The Neumann gap of a polyomino of 15 squares

· · · A B C
· D E F G ·
H I J K · ·
L M N · · ·
O · · · · ·

With ∂ψ/∂n = 0 on the boundary of these 15 unit squares, the continuum −∇² has λ₁ = 0. Bound λ₂. Where does the comparison with a graph lose?

Bounds are rounded outwards (lower ones down, upper ones up). Widths come from the printed bounds.

Let m be the mean of ψ on a square. Over adjacent pairs, Σ(m − m′)² ≤ ∫|∇ψ|², and the variance within the squares is at most ∫|∇ψ|²/π². Adding the variances between and within them gives 1/λ₂ ≤ 1/a + 1/π², where a is the gap of the squares' graph Laplacian.

Dropping BG, DI, FK, LM and MN leaves a tree. Join every pair of squares by its path. By Cauchy–Schwarz, 15/a is at most the largest total length of the paths through one link.

link | smaller side | sizes | each side's summed distances to it | total length
EJ | ABCDEFG | 7, 8 | 13, 14 | 7×8 + 8×13 + 7×14 = 258
EF | ABCFG | 5, 10 | 7, 23 | 5×10 + 10×7 + 5×23 = 235
IJ | HILMO | 5, 10 | 7, 22 | 5×10 + 10×7 + 5×22 = 230
AF | ABC | 3, 12 | 3, 34 | 3×12 + 12×3 + 3×34 = 174
HI | HLO | 3, 12 | 3, 33 | 3×12 + 12×3 + 3×33 = 171
AB | BC | 2, 13 | 1, 46 | 2×13 + 13×1 + 2×46 = 131
HL | LO | 2, 13 | 1, 45 | 2×13 + 13×1 + 2×45 = 129
BC | C | 1, 14 | 0, 59 | 14 + 59 = 73
LO | O | 1, 14 | 0, 58 | 14 + 58 = 72
FG | G | 1, 14 | 0, 39 | 14 + 39 = 53
IM | M | 1, 14 | 0, 38 | 14 + 38 = 52
DE | D | 1, 14 | 0, 34 | 14 + 34 = 48
JK | K | 1, 14 | 0, 33 | 14 + 33 = 47
JN | N | 1, 14 | 0, 33 | 14 + 33 = 47

So a ≥ 5/86 and λ₂ ≥ 0.0577. The full Laplacian has the diagonal (2, 3, 1, 2, 3, 4, 2, 2, 4, 4, 2, 3, 3, 2, 1). With 0.179 taken off it, the pivots are 1.82, 2.27, 0.381, 1.82, 2.27, 2.55, −0.037, 1.82, 3.13, 5.16, 7.43, 2.15, 1.73, 0.864, 0.00030. Only G's is negative, so a > 0.179 and λ₂ ≥ 0.175. From above, try a bilinear ψ with these corner values:

  ·   ·   ·  15  17  21  23
  ·  −6  −3   8  15  19  23
−14 −10  −4   3  10  16   ·
−15 −13  −8  −2   4   ·   ·
−18 −16 −10  −8   ·   ·   ·
−19 −19   ·   ·   ·   ·   ·

Summed from A to O, ∫|∇ψ|² = (268 + 120 + 64 + 168 + 556 + 444 + 250 + 82 + 256 + 376 + 436 + 78 + 220 + 208 + 34)/6 = 1780/3, ∫ψ² = (6934 + 11724 + 16672 + 1272 + 310 + 3138 + 8224 + 6124 + 2884 + 460 + 724 + 8688 + 5080 + 1864 + 11680)/36 = 42889/18 and ∫ψ = −1/2. Without its mean, ψ gives λ₂ ≤ 0.250. On triangles of diameter h, Crouzeix–Raviart elements with Liu's correction, and conforming linear ones, give these lower and upper bounds:

h | edges | lower | upper | width/upper | time
1 | 101 | 0.197 | 0.249 | 21% | 6 ms
1/2 | 382 | 0.210 | 0.230 | 8.7% | 10 ms
1/4 | 1484 | 0.2156 | 0.2231 | 3.4% | 20 ms
1/8 | 5848 | 0.2177 | 0.2206 | 1.3% | 0.2 s (also bounding λ₃ to λ₆)

Test each step on an accurate normalized trial state, of energy 0.2191 (uncertified). Its Σ(m − m′)² is 0.178, which is 81% of that energy. Its means carry 98.3% of the norm, and their Rayleigh quotient on the graph is 0.181, against a ≈ 0.179. The largest jumps in m are 0.16 at EF, 0.13 at JK, 0.13 at FG and 0.12 at DE.